The quadrupole moment Θ_zz of HCCI from energy bounds alone

HCCI is linear, in the order H–C–C′–I along z. It has C–H = 1.07 Å, C–C′ = 1.21 Å and C′–I = 2.01 Å. Ĥ is the Coulomb Hamiltonian of 10 electrons (28 more are frozen) in 8 orbitals: 9σ² 3π⁴ 4π⁴ of Hartree–Fock (RHF) in def2-TZVP (whose core potential replaces a further 28 electrons, not counted in the labels), and the span of their 3 most occupied MP2 natural virtuals. Its rounded integrals define a finite-basis problem, not the continuum one. Energies are in mEh, with totals counted from E(RHF) = −372.921 Eh. The Fock levels are 9σ −579, 3π −461, 4π −366, 10σ 202 and 5π 280. Percentages are uncertified weights of vectors in excitations i → a of the RHF determinant (only the largest are listed).

ψ is the lowest of 326 ¹A₁ states (in C₂v), and A is the quadrupole moment Θ_zz, ½Σq(3z² − r²) over all charges q, about the centre of nuclear charge (in ea₀²). Operators are projected on these states. Enclose ⟨A⟩ in ψ from the concavity of the lowest energy of Ĥ + λA, using a sharp floor under the second level and these trial states, found anew at each λ in fixed orbitals: Ritz vectors in the Hartree–Fock determinant's Krylov spaces. Bounds are rounded outwards. Widths are taken from the printed bounds; other table entries, intermediate steps and diagnostics use unrounded values.

As exceptions, the worked example's bounds on ⟨A⟩, its δ, each λ* and ratios quoted in the text come from the printed numbers. The Ritz bound U is rounded up, and Temple's L down.

Shell by shell, RHF gives 82.690 (nuclei and frozen electrons) − 2×6.611 (9σ) − 4×7.918 (3π) − 4×7.409 (4π) ≈ 8.16. A's spectrum lies between A₋ = −56 and A₊ = 51. With ψ as a trial state, the lowest ¹A₁ level of Ĥ + λ(A − 8) obeys E₀(λ) ≤ E₀(0) + λ(⟨A⟩ − 8). So ⟨A⟩ is enclosed by a Ritz bound U ≥ E₀(0) and Temple's L = E − σ²/(β − E) ≤ E₀(±λ), where E and σ are a trial state's mean energy and spread. β is the second level (at λ = 0, 73% 4π → 5π) rounded down, and is proved by an untimed Cholesky factorization after lifting the lowest state. λ is in mEh per ea₀².

Krylov 4 (4 functions) has U = −85.00. At λ = 2, L = −86.038 − 24.991²/(252 + 86.038) ≈ −87.89, so ⟨A⟩ ≥ 8 + (−87.89 + 85.00)/2 ≈ 6.5. At λ = −2, L = −86.417 − 25.992²/(261 + 86.417) ≈ −88.37, so ⟨A⟩ ≤ 8 + (−85.00 + 88.37)/2 ≈ 9.7.
λ | E | σ | β | L | ⟨A⟩
−10 | −116.18 | 39.7 | 241 | −120.59 | ≤ 11.6
−5 | −93.08 | 29.9 | 258 | −95.64 | ≤ 10.2
−2 | −86.42 | 26.0 | 261 | −88.37 | ≤ 9.7
−1 | −85.41 | 25.2 | 260 | −87.25 | ≤ 10.3
−0.5 | −85.13 | 24.9 | 259 | −86.94 | ≤ 11.9
0 | −85.00 | 24.7 | 258 | −86.79 | –
0.5 | −85.03 | 24.6 | 257 | −86.81 | ≥ 4.3
1 | −85.21 | 24.7 | 255 | −87.01 | ≥ 5.9
2 | −86.04 | 25.0 | 252 | −87.89 | ≥ 6.5
5 | −92.21 | 28.6 | 236 | −94.70 | ≥ 6.0
10 | −114.94 | 42.0 | 183 | −120.86 | ≥ 4.4

Summed over excited states, the uncertified curvature −E₀″(0) is χ = 2×3.85²/446 (53% 4π → 5π) + 2×8.59²/556 (38% 9σ → 10σ) + 2×4.06²/571 (38% 3π 4π → 5π²) + 2×8.99²/699 (44% 3π → 5π) + … ≈ 0.629. If the uncertainty δ = U − L(0) = 1.79 and χ stayed constant, ±λ would give a width of 2δ/λ + χλ, which is least, 3.0, at λ* = √(3.58/0.629) ≈ 2.4. Of the actual 3.2, rounding aside, about 47% comes from the errors of L, 40% from curvature and the rest from the error of U. Upper bounds E cannot replace L: doing so at λ = ±0.02 would claim [8.0899, 8.1021], and miss the true 8.0871.

For each trial space, trying round λ in a range set by λ*, the excitation gap and A's spread, and with the width in units of 0.0738, the distance from RHF's 8.1609 to the uncertified true 8.0871:
trial | dimension | ms each | δ | λ* | best λ tried | lower | upper | width
RHF | 1 | <0.1 | 390 | 35 | ±10 | A₋ | A₊ | 1400
Krylov 2 | 2 | 0.3 | 35 | 11 | 5, −10 | −3 | 17 | 270
Krylov 4 | 4 | 0.4 | 1.8 | 2.4 | ±2 | 6.5 | 9.7 | 43
Krylov 6 | 6 | 0.6 | 0.24 | 0.87 | ±1 | 7.5 | 8.7 | 16
Krylov 8 | 8 | 0.7 | 0.012 | 0.20 | ±0.2 | 7.96 | 8.21 | 3.4
Krylov 12 | 12 | 0.9 | 6.1×10⁻⁵ | 0.014 | ±0.01 | 8.077 | 8.097 | 0.27

From Krylov 4 to Krylov 12, δ shrinks 30000-fold and the width 160-fold. The RHF value, 8.1609, is first excluded by Krylov 12, and that proves that correlation in this space lowers ⟨A⟩ by 0.063 to 0.084 ea₀². ⟨A⟩ is positive, as Krylov 4 is the first to prove. Of the uncertified shift, −0.074, changes of occupation (chiefly 9σ −0.027, 3π −0.069, 4π −0.056, 10σ +0.029 and 5π +0.122) supply −0.885. The other 0.811 is off-diagonal, A_pq times the density matrix, with its largest terms from 3π–4π (4×7.89×0.0264 ≈ 0.83), 4π–5π (4×6.80×(−0.00857) ≈ −0.23) and 3π–5π (4×6.19×0.00884 ≈ 0.22).

Varying C′–I, with new orbitals but λ kept near its best value above, Krylov 12 gives:
C′–I | RHF value | β − U | δ | λ | lower | upper
1.70 Å | 6.599 | 314 | 6.6×10⁻⁵ | ±0.02 | 6.387 | 6.405
2.01 Å | 8.161 | 343 | 6.1×10⁻⁵ | ±0.01 | 8.077 | 8.097
2.40 Å | 9.03 | 362 | 0.00021 | ±0.02 | 9.241 | 9.281
2.70 Å | 9.176 | 271 | 0.0014 | ±0.05 | 9.73 | 9.85
3.20 Å | 8.774 | 153 | 0.015 | ±0.05 | 10.27 | 10.96

So ⟨A⟩ rises at each step from 1.70 Å to 3.20 Å.